Three qubits on a triangle with XY exchange, and one mode with transverse coupling

With Pauli matrices X, Y, Z and an untruncated oscillator a, in units of a's quantum,
H = −0.25(X₁X₂ + Y₁Y₂ + X₁X₃ + Y₁Y₃ + X₂X₃ + Y₂Y₃) + a†a + 0.5X₂(a + a†).
Bound the ground energy E from below, by sums of squares and by constraints on the ground state's moments.

Bounds are rounded outwards (lower ones down, upper ones up). Gaps and percentages come from the printed numbers, unless stated otherwise.

H is real and commutes with X₁X₂X₃, Y₁Y₂Y₃(−1)^(a†a) and the relabelling (3 → 1, 1 → 3). A Ritz state with up to 8 quanta gives E ≤ −1.18766889, which is S ≈ 0.188 below the uncoupled level at −1.000. Dropping the square A†A with A = 0.5X₂ + a leaves −0.25 − 0.25(X₁X₂ + Y₁Y₂ + X₁X₃ + Y₁Y₃ + X₂X₃ + Y₂Y₃), so E ≥ −1.2500, a gap of 0.33 S.

Any other squares A†A may be dropped too, if what remains acts on the qubits alone. Letting A combine a, a† and qubit operators of the same symmetry gives −1.1926, closing 92% of that gap. Further terms in A, the best pair first, with the runners-up in brackets:
X₁X₃a and X₁X₃a†: −1.1896, 97% closed (in their place, the pair with Z₁Z₃a would reach about −1.1918 and that with Y₁Y₃a −1.1922).

Allowing every A that is linear in the oscillator is the same as minimizing ⟨H⟩ over moments of degree 2 with all ⟨A†A⟩ ≥ 0, and gives −1.18778. An eigenstate also has ⟨[H, O]⟩ = 0, which that optimum violates. Of the most violated cases, these four gain most, with shares from unrounded bounds:
[H, iY₁X₂Z₃a²] = −iY₁Z₃a − 0.5(Y₁Y₃a² − Z₁Z₃a² − X₂X₃a² + Z₂Z₃a²) − 2iY₁X₂Z₃a² has the mean −0.0085. Imposed alone, it closes 21% of what is left.
[H, Y₁Y₃a²] = −Y₁X₂Y₃a − 2Y₁Y₃a² − 0.5i(Y₁X₂Z₃a² + Z₁X₂Y₃a²) has the mean −0.0078. Imposed alone, it closes 16% of what is left.
[H, X₁X₂a²] = −X₁a − 2X₁X₂a² + 0.5i(X₁Z₂Y₃a² + Z₁X₂Y₃a²) has the mean 0.0060. Imposed alone, it closes 9.9% of what is left.
[H, Z₁Z₃a²] = −Z₁X₂Z₃a − 2Z₁Z₃a² − 0.5i(X₁Y₂Z₃a² − Y₁X₂Z₃a² − Z₁X₂Y₃a² + Z₁Y₂X₃a²) has the mean 0.0054. Imposed alone, it closes 7.3% of what is left.
A ground state has ⟨O†[H, O]⟩ ≥ 0 as well, since O cannot lower its energy. One case limits the fourth moment:
O = a²: ⟨X₂a†²a + 2a†²a²⟩ ≤ 0.

In the table O runs over the products whose commutator fits the degree, and ⟨Oᵢ†[H, Oⱼ]⟩ is a positive matrix.
constraints | moments | lower bound | gap/S | time
degree 2: squares | 33 | −1.18778 | 5.9e-4 | 10 ms
and [H, O] | 33 | −1.187690 | 1.1e-4 | 20 ms
and O†[H, O] | 33 | −1.18766913* | 1.3e-6 | 90 ms
degree 4: squares alone | 80 | −1.18778 | 5.9e-4 | 40 ms
and O†[H, O] for O = a² | 80 | −1.1876704 | 8.0e-6 | 30 ms
and [H, O] | 80 | −1.18766941 | 2.8e-6 | 40 ms
and O†[H, O] | 80 | −1.18766892* | 1.6e-7 | 0.4 s
*Proved, but the solver was too inaccurate to tell whether these constraints give more.
Squares of degree 4 alone gain nothing, as their quartic terms cannot cancel. The solver's residuals are bounded with the ground state's ‖aᵏψ‖ ≤ 0.5ᵏ, which follows from taking those powers for O. Maximizing ⟨H⟩ under the last row's constraints gives E ≤ −1.1876688 with no trial state.

With ⟨H⟩ held below the Ritz bound, the sixth row encloses these moments of the equal mixture of ground states:
moment | first row's optimum (uncertified) | proved
⟨X₁X₂⟩ | 0.742 | [0.7425, 0.7426]
⟨Y₁Y₂⟩ | 0.492 | [0.4914, 0.4915]
⟨X₁X₃⟩ | 0.791 | [0.7911, 0.7912]
⟨Y₁Y₃⟩ | 0.605 | [0.6044, 0.6045]
⟨X₂a⟩ | −0.400 | [−0.3994, −0.3993]
⟨a²⟩ | 0.200 | [0.1996, 0.1997]
⟨a†a⟩ | 0.178 | [0.1775, 0.1776]